Two-sided Dirac bounds for a muon bound to an exponential Cf nucleus

In the continuum in three dimensions (ħ = c = 1, unit mass), the radial Dirac equations are G′ + κG/r = (1 + E − V)F and F′ − κF/r = (1 − E + V)G, with V = −0.715[1/r − (1/r + 0.55)e^(−1.1r)]. This models a fixed nucleus with Z = 98, with rounded parameters and no other forces, and mc² is taken as 105.7 MeV. Bound the lowest level above −1 for κ = −3 (3d5/2), κ = 2 (3d3/2) and κ = −4 (4f7/2). Errors are relative to the binding energy 1 − E.

Bounds are rounded outwards (lower ones down, upper ones up). Errors come from the printed numbers.

Eliminating F shows that Q = ∫[(G′ + κG/r)²/(1 + E − V) + (1 − E + V)G²] dr vanishes on an eigenfunction. Its denominator is positive for E > −1, as V ≤ 0. Completing the square with any guess y(r) for −F/G gives Q ≥ ∫(1 + y²)(L − E)G² dr, where L = V + (1 − y² + y′ − 2κy/r)/(1 + y²). So E ≥ inf L. Since Q falls as E rises, any G with Q < 0 at a trial energy under 1 puts a level below it (Talman's minimax). Averages are taken in G². From a simple start, and with coefficients from convex optimization, each step adds the term that does best and can be rounded and proved in interval arithmetic, with near ties going to the shorter formula. A few of the others, picked by rank, are compared with it, using unrounded and uncertified optima. The tables give L at a few radii, the lower bound's error, and the time to round and prove it. Errors are measured from the middle of a validated node count's interval.

Take κ = −3 (3d5/2). As V ≥ −0.715/r, E ≥ √(1 − (0.715/3)²) ≥ 0.97118 (0.54%).
1. With y = 0.1209, L = V + (0.98538319 + 0.7254/r)/1.01461681 ≥ 0.97118, tightest at r ≈ 13.
2. Adding e^(−0.5r) removes 60% of the error. That gain would be 74% as large with r e^(−0.5r) and 2.4% with 1/(5 + r). With y = 0.12 − 0.086e^(−0.5r), y′ + 6y/r = 0.72/r + 0.043(r − 12)e^(−0.5r)/r and L ≥ 0.971274, tightest at r ≈ 13.
3. Adding r e^(−0.2r) removes 55% of the error. That gain would be 92% as large with e^(−0.1r) and 67% with e^(−0.05r). With y = 0.1205 − 0.07e^(−0.5r) − 0.00042r e^(−0.2r), y′ + 6y/r = 0.723/r + 0.035(r − 12)e^(−0.5r)/r + 0.000084(r − 35)e^(−0.2r) and L ≥ 0.971308, tightest at r ≈ 5.9 and 14.
4. Adding r/(4 + r²) removes 40% of the error. That gain would be 88% as large with e^(−0.1r) and under 1% with e^(−2r). With y = 0.119 − 0.114e^(−0.5r) − 0.0022r e^(−0.2r) + 0.0419r/(4 + r²), y′ + 6y/r = 0.714/r + 0.057(r − 12)e^(−0.5r)/r + 0.00044(r − 35)e^(−0.2r) + 0.0419(28 + 5r²)/(4 + r²)² and L ≥ 0.971319, tightest at r ≈ 11 and 22.
A node count gives 0.97133565 < E < 0.97133566.
step | L(5) | L(9) | L(14) | L(20) | L(30) | error | time
1 | 0.97337 | 0.97121 | 0.97118 | 0.97119 | 0.97119 | 0.54% | 20 ms
2 | 0.971309 | 0.971357 | 0.971279 | 0.971350 | 0.971435 | 0.22% | 0.1 s
3 | 0.971401 | 0.971334 | 0.971308 | 0.971310 | 0.971311 | 0.096% | 0.1 s
4 | 0.971324 | 0.971331 | 0.971329 | 0.971322 | 0.971354 | 0.058% | 0.3 s
G = r³ e^(−0.24r) has ⟨V⟩ ≈ −0.057061112 and ⟨0.24²/(1.9713399 − V)⟩ ≈ 0.028400925, whose sum is below −0.0286601, so E ≤ 0.9713399 (0.015%). G = r^3.01 e^(−0.243r) has ⟨V⟩ ≈ −0.057578480 and ⟨(0.01/r − 0.243)²/(1.9713376 − V)⟩ ≈ 0.028916058, whose sum is below −0.0286624, so E ≤ 0.9713376 (0.0068%). The Schrödinger equation gives about 0.971723, rest mass included, which these bounds exclude even without the node count.

Take κ = 2 (3d3/2).
1. With y = −2.11/r + 0.1, y′ − 4y/r = 10.55/r² − 0.4/r and L ≥ 0.9686, tightest at r ≈ 11.
2. Adding r/(2 + r) removes 98% of the error. That gain would be 99% as large with 1/(0.5 + r). With y = −2.04/r − 0.103 + 0.22396r/(2 + r), y′ − 4y/r = 10.2/r² + 0.412/r − 0.44792(3 + 2r)/(2 + r)² and L ≥ 0.970529, tightest at r ≈ 5.7 and 15.
3. Adding r/(100 + r²) removes 65% of the error. That gain would be 87% as large with e^(−0.2r). With y = −2.1/r − 0.0587 + 0.1808r/(2 + r) − 0.0491r/(100 + r²), y′ − 4y/r = 10.5/r² + 0.2348/r − 0.3616(3 + 2r)/(2 + r)² + 0.2455(60 + r²)/(100 + r²)² and L ≥ 0.97056, tightest at r ≈ 6.4 and 15.
A node count gives 0.97057659 < E < 0.97057661.
step | L(4) | L(8.5) | L(13) | L(19) | L(30) | error | time
1 | 0.9922 | 0.9698 | 0.9688 | 0.9703 | 0.9728 | 6.7% | 90 ms
2 | 0.971162 | 0.970593 | 0.970539 | 0.970544 | 0.970648 | 0.16% | 0.2 s
3 | 0.971073 | 0.970572 | 0.970561 | 0.970562 | 0.970564 | 0.056% | 0.4 s
G = r³ e^(−0.25r) has ⟨V⟩ ≈ −0.059413391 and ⟨(5/r − 0.25)²/(1.9705825 − V)⟩ ≈ 0.029995860, whose sum is below −0.0294175, so E ≤ 0.9705825 (0.020%). G = r^2.95 e^(−0.247r) has ⟨V⟩ ≈ −0.059685069 and ⟨(4.95/r − 0.247)²/(1.9705797 − V)⟩ ≈ 0.030264670, whose sum is below −0.0294203, so E ≤ 0.9705797 (0.011%).

Take κ = −4 (4f7/2). As V ≥ −0.715/r, E ≥ √(1 − (0.715/4)²) ≥ 0.9838945 (0.013%).
1. With y = 0.0901, L = V + (0.99188199 + 0.7208/r)/1.00811801 ≥ 0.9838944, tightest at r ≈ 16.
2. Adding r e^(−0.5r) removes 14% of the error. That gain would be 86% as large with e^(−0.5r). With y = 0.090095 − 0.0016r e^(−0.5r), y′ + 8y/r = 0.72076/r + 0.0008(r − 18)e^(−0.5r) and L ≥ 0.9838947, tightest at r ≈ 23.
A node count gives 0.983896517 < E < 0.983896518.
step | L(10) | L(16) | L(24) | L(33) | L(50) | error | time
1 | 0.9839021 | 0.9838945 | 0.9838945 | 0.9838946 | 0.9838946 | 0.013% | 20 ms
2 | 0.9838967 | 0.9838964 | 0.9838948 | 0.9838952 | 0.9838956 | 0.011% | 0.1 s
G = r⁴ e^(−0.18r) has ⟨V⟩ ≈ −0.032173235 and ⟨0.18²/(1.9838983 − V)⟩ ≈ 0.016071436, whose sum is below −0.0161017, so E ≤ 0.9838983 (0.011%). G = r^3.94 e^(−0.179r) has ⟨V⟩ ≈ −0.03248148453 and ⟨(0.06/r + 0.179)²/(1.9838966 − V)⟩ ≈ 0.01637803170, whose sum is below −0.0161034, so E ≤ 0.9838966 (0.00051%).

Without the node counts, the best bounds above put E(2) − E(−3) between −0.0822 and −0.0781 MeV, which fixes the sign of this spin–orbit splitting, and E(−4) − E(2) between 1.4073 and 1.4097 MeV.